Ground-state bootstrap of a triangle of quartic oscillators

On the whole of ℝ³, with ħ = 1, H = ½(p_x² + p_y² + p_z²) + V and
  V = (x² + y² + z²) + (x⁴ + y⁴ + z⁴) + 0.25[(x² − y²)² + (x² − z²)² + (y² − z²)²].
Bound the ground energy E₀ on both sides.

Bounds, including derived ones, are rounded outwards (lower ones down, upper ones up). Widths, growth factors and percentages come from the printed numbers, and keep two significant digits.

Expanded, V = 1.5x⁴ − 0.5x²y² − 0.5x²z² + 1.5y⁴ − 0.5y²z² + 1.5z⁴ + x² + y² + z². The ground state is invariant under z → −z, y → −y, x → −x, (y, z) → (z, y) and (x, y) → (y, x). The partial derivatives of V are
  V_x = 6x³ − xy² − xz² + 2x
  V_y = −x²y + 6y³ − yz² + 2y
  V_z = −x²z − y²z + 6z³ + 2z
Stationarity, ⟨[H, O]⟩ = 0, gives
  O = xp_x: ⟨p_x²⟩ = 6⟨x⁴⟩ − ⟨x²y²⟩ − ⟨x²z²⟩ + 2⟨x²⟩
So E₀ = ⟨ε⟩, with ε = 4.5x⁴ − 1.5x²y² − 1.5x²z² + 4.5y⁴ − 1.5y²z² + 4.5z⁴ + 2x² + 2y² + 2z².

Every state has ⟨O†O⟩ ≥ 0, and the ground state also has ⟨O†[H, O]⟩ ≥ 0, as O cannot lower its energy. For O = ∂_x + W, with a polynomial W, these are ⟨P⟩ ≥ 0 and ⟨N⟩ ≥ 0, where
  P = xV_x + W² − W_x, N = ½V_xx − 2WV_x + 0.5|∇W|², and likewise in the other variables.

From below:
  O = ∂_x + 1.8x: P₁ = 6x⁴ − x²y² − x²z² + 5.24x² − 1.8
  O = ∂_y + 1.8y: P₂ = −x²y² + 6y⁴ − y²z² + 5.24y² − 1.8
  O = ∂_z + 1.8z: P₃ = −x²z² − y²z² + 6z⁴ + 5.24z² − 1.8
  ε − 0.5P₁ − 0.5P₂ − 0.5P₃ = 1.5x⁴ − 0.5x²y² − 0.5x²z² + 1.5y⁴ − 0.5y²z² + 1.5z⁴ − 0.62x² − 0.62y² − 0.62z² + 2.7
This equals 2.4 + vᵀGv, where the positive pivots of G's Gaussian elimination show that it is a sum of squares:
  v = (z², y², x², 1), G = [1.5, −0.25, −0.25, −0.31; −0.25, 1.5, −0.25, −0.31; −0.25, −0.25, 1.5, −0.31; −0.31, −0.31, −0.31, 0.3], pivots ≈ 1.5, 1.5, 1.4, 0.012
Hence E₀ ≥ 2.4.

From above:
  O = ∂_x + 2.9x: N₄ = −34.8x⁴ + 5.8x²y² + 5.8x²z² − 2.6x² − 0.5y² − 0.5z² + 5.205
  O = ∂_y + 2.9y: N₅ = 5.8x²y² − 34.8y⁴ + 5.8y²z² − 0.5x² − 2.6y² − 0.5z² + 5.205
  O = ∂_z + 2.9z: N₆ = 5.8x²z² + 5.8y²z² − 34.8z⁴ − 0.5x² − 0.5y² − 2.6z² + 5.205
  −ε − 0.2N₄ − 0.2N₅ − 0.2N₆ = 2.46x⁴ − 0.82x²y² − 0.82x²z² + 2.46y⁴ − 0.82y²z² + 2.46z⁴ − 1.28x² − 1.28y² − 1.28z² − 3.123
This equals −3.9 + vᵀGv:
  v = (z², y², x², 1), G = [2.46, −0.41, −0.41, −0.64; −0.41, 2.46, −0.41, −0.64; −0.41, −0.41, 2.46, −0.64; −0.64, −0.64, −0.64, 0.777], pivots ≈ 2.5, 2.4, 2.3, 0.028
Hence E₀ ≤ 3.9.

Give weight 1 to x, y and z and weight 2 to each momentum. Both conditions, for all O up to a total weight, and stationarity, for products of two such O, form a semidefinite program in the moments. Its least and greatest ⟨H⟩ bound E₀, and its duals are checked exactly. The width between the bounds is relative to the zero-point energy, E₀ − min V ≈ 2.92.

constraints | free moments | lower | upper | width | seconds
⟨V⟩ with position moments only | 3 | 0 | none | — | 0.02
weight 2, without ⟨O†[H, O]⟩ ≥ 0 | 3 | 2.41 | none | — | 0.03
weight 2 (13 operators) | 3 | 2.41 | 3.88 | 0.50 | 0.04
weight 3 (32 operators) | 7 | 2.9119 | 2.961 | 0.017 | 0.1
weight 4 (71 operators) | 13 | 2.915595 | 2.91619 | 2.0×10⁻⁴ | 0.2
weight 5 (140 operators) | 22 | 2.91561325 | 2.91561408 | 2.8×10⁻⁷ | 0.5

Trial states give E₀ ≤ 2.91617 (Hartree product) and E₀ ≤ 2.91561344 (24 oscillator states a variable). The bootstrap's upper bound passes the first at weight 5.

With constraints left out at weight 4, each bound's distance from the opposite end of the best interval, [2.91561325, 2.91561344], grows by the factor in brackets:

restriction | lower | upper
momenta appear in no product | 2.905 (×580) | 3.88 (×1700)
no product of two momenta | 2.91548 (×7.2) | 2.91626 (×1.1)
no O above weight 2 mixes three variables | 2.915595 (×1.0) | 2.91621 (×1.0)
⟨O†O⟩ only without momenta | 2.47 (×24000) | 3.02 (×180)
⟨O†[H, O]⟩ ≥ 0 only to weight 3, stationarity kept | 2.9119 (×200) | 2.961 (×79)

The same constraints bound other means. The further columns are uncertified.

mean of | certified at weight 4 | a loose optimum at weight 2, without ⟨O†[H, O]⟩ ≥ 0 | Hartree product state
x² | [0.22022, 0.22052] | 0.2826 | 0.22
x²y² | [0.04923, 0.04941] | 0.080 | 0.049
x⁴ | [0.13442, 0.13456] | 0.07986 | 0.13
p_x² | [1.14881, 1.14926] | 0.88 | 1.15

The loose optimum has ⟨x⁴⟩/⟨x²⟩² = 1.00, as if |x| took a single value, while the true ratio is in [2.764, 2.775]. A Gaussian with variances 0.21, 0.21 and 0.21 gives E₀ ≤ 2.9450, above the best upper bound by 1.0% of the zero-point energy. The harmonic approximation min V + ½Σω, with min V ≈ 0 and ω ≈ 1.41, 1.41, 1.41, gives 2.115, which is provably too low.